Temple's inequality for an inverse-square-plus-linear potential in four dimensions

(a) A particle in four dimensions has H = −∇² + V with V = 4r + 8/r² (ħ²/2m = 1). E₀ is its lowest energy. Enclose E₀ from the mean and variance of H in simple states, with a proved bound on the next level.
(b) A particle in four dimensions has H = −∇² + V with V = 4r + 20/r² (ħ²/2m = 1). E₀ is its lowest energy with angular momentum ℓ = 3. The rest is as in (a).

Bounds are rounded outwards (lower ones down, upper ones up), and ρ is rounded down. Gaps and percentages come from the rounded numbers as printed.

(a) The ground state has no node, so work among radial states. Here ∇²ψ = ψ″ + 3ψ′/r, with weight r³.

Let E₁ be the next level in this sector. The Kratzer potential V₀ = 8/r² − 21/r has levels eₙ = −441/(2n + 7)². Since
  r(V − V₀ − 73/4) = 4r² − 73r/4 + 21 = 4(r − 73/32)² + 47/256 ≥ 0
min–max gives E₁ ≥ −49/9 + 73/4 = 461/36.

If E₁ ≥ ρ, then (H − E₀)(H − ρ) ≥ 0, so a state of mean energy η < ρ and variance σ² gives Temple's bounds η − σ²/(ρ − η) ≤ E₀ ≤ η. Take ρ = 64/5.

For ψ = φ = r⁴ e^(−3r), (H + 9)ψ = (4r + 33/r − 16/r²)φ. Averaging over the normalized φ², ⟨rⁿ⁺¹⟩/⟨rⁿ⟩ = (n + 12)/6, so ⟨1/r⁴⟩ = 9/55, ⟨1/r³⟩ = 12/55, ⟨1/r²⟩ = 18/55, ⟨1/r⟩ = 6/11, ⟨r⟩ = 2 and ⟨r²⟩ = 13/3. Then
  (ψ, (H + 9)ψ) = ⟨4r + 33/r − 16/r²⟩ = 8 + 18 − 288/55 = 1142/55
  ‖(H + 9)ψ‖² = ⟨16r² + 264 − 128/r + 1089/r² − 1056/r³ + 256/r⁴⟩ = 208/3 + 264 − 768/11 + 1782/5 − 1152/5 + 2304/55 = 71182/165
so η = −9 + 1142/55 = 647/55 and σ² = 71182/165 − (1142/55)² = 2518/9075. Thus E₀ ≥ 647/55 − (2518/9075)/(64/5 − 647/55) = 9829/855 > 11.495.

So 11.495 ≤ E₀ ≤ 11.764, a gap of 12% of the zero-point energy (2.21). Numerically (uncertified) E₀ ≈ 11.7378. On the same scale the lower bound misses it by 11%, and the upper by 1.2%. With the numerical E₁ ≈ 15.08 for ρ, this state would give about 11.6800 (uncertified).

(b) Writing ψ = r³Yf(r), with Y a spherical harmonic, makes f a radial function in 10 dimensions, with ∇²f = f″ + 9f′/r and weight r⁹.

The Kratzer potential V₀ = 20/r² − 39/r has levels eₙ = −1521/(2n + 13)². Since
  r(V − V₀ − 624/25) = 4r² − 624r/25 + 39 = 4(r − 78/25)² + 39/625 ≥ 0
min–max gives E₁ ≥ −169/25 + 624/25 = 91/5.

Take ρ = 91/5.

For f = φ = r^(13/2) e^(−4r), (H + 16)f = (4r + 88/r − 297/(4r²))φ. Averaging over the normalized φ², ⟨rⁿ⁺¹⟩/⟨rⁿ⟩ = (n + 23)/8, so ⟨1/r⁴⟩ = 512/21945, ⟨1/r³⟩ = 64/1155, ⟨1/r²⟩ = 32/231, ⟨1/r⟩ = 4/11, ⟨r⟩ = 23/8 and ⟨r²⟩ = 69/8. Then
  (f, (H + 16)f) = ⟨4r + 88/r − 297/(4r²)⟩ = 23/2 + 32 − 72/7 = 465/14
  ‖(H + 16)f‖² = ⟨16r² + 704 − 594/r + 7744/r² − 13068/r³ + 88209/(16r⁴)⟩ = 138 + 704 − 216 + 22528/21 − 25344/35 + 85536/665 = 440206/399
so η = −16 + 465/14 = 241/14 and σ² = 440206/399 − (465/14)² = 943/11172. Thus E₀ ≥ 241/14 − (943/11172)/(91/5 − 241/14) = 2929/171 > 17.128.

So 17.128 ≤ E₀ ≤ 17.215, a gap of 2.0% of the height above the bottom of the well (4.28). Numerically (uncertified) E₀ ≈ 17.2067. On the same scale the lower bound misses it by 1.8%, and the upper by 0.19%. With the numerical E₁ ≈ 20.02 for ρ, this state would give about 17.1842 (uncertified).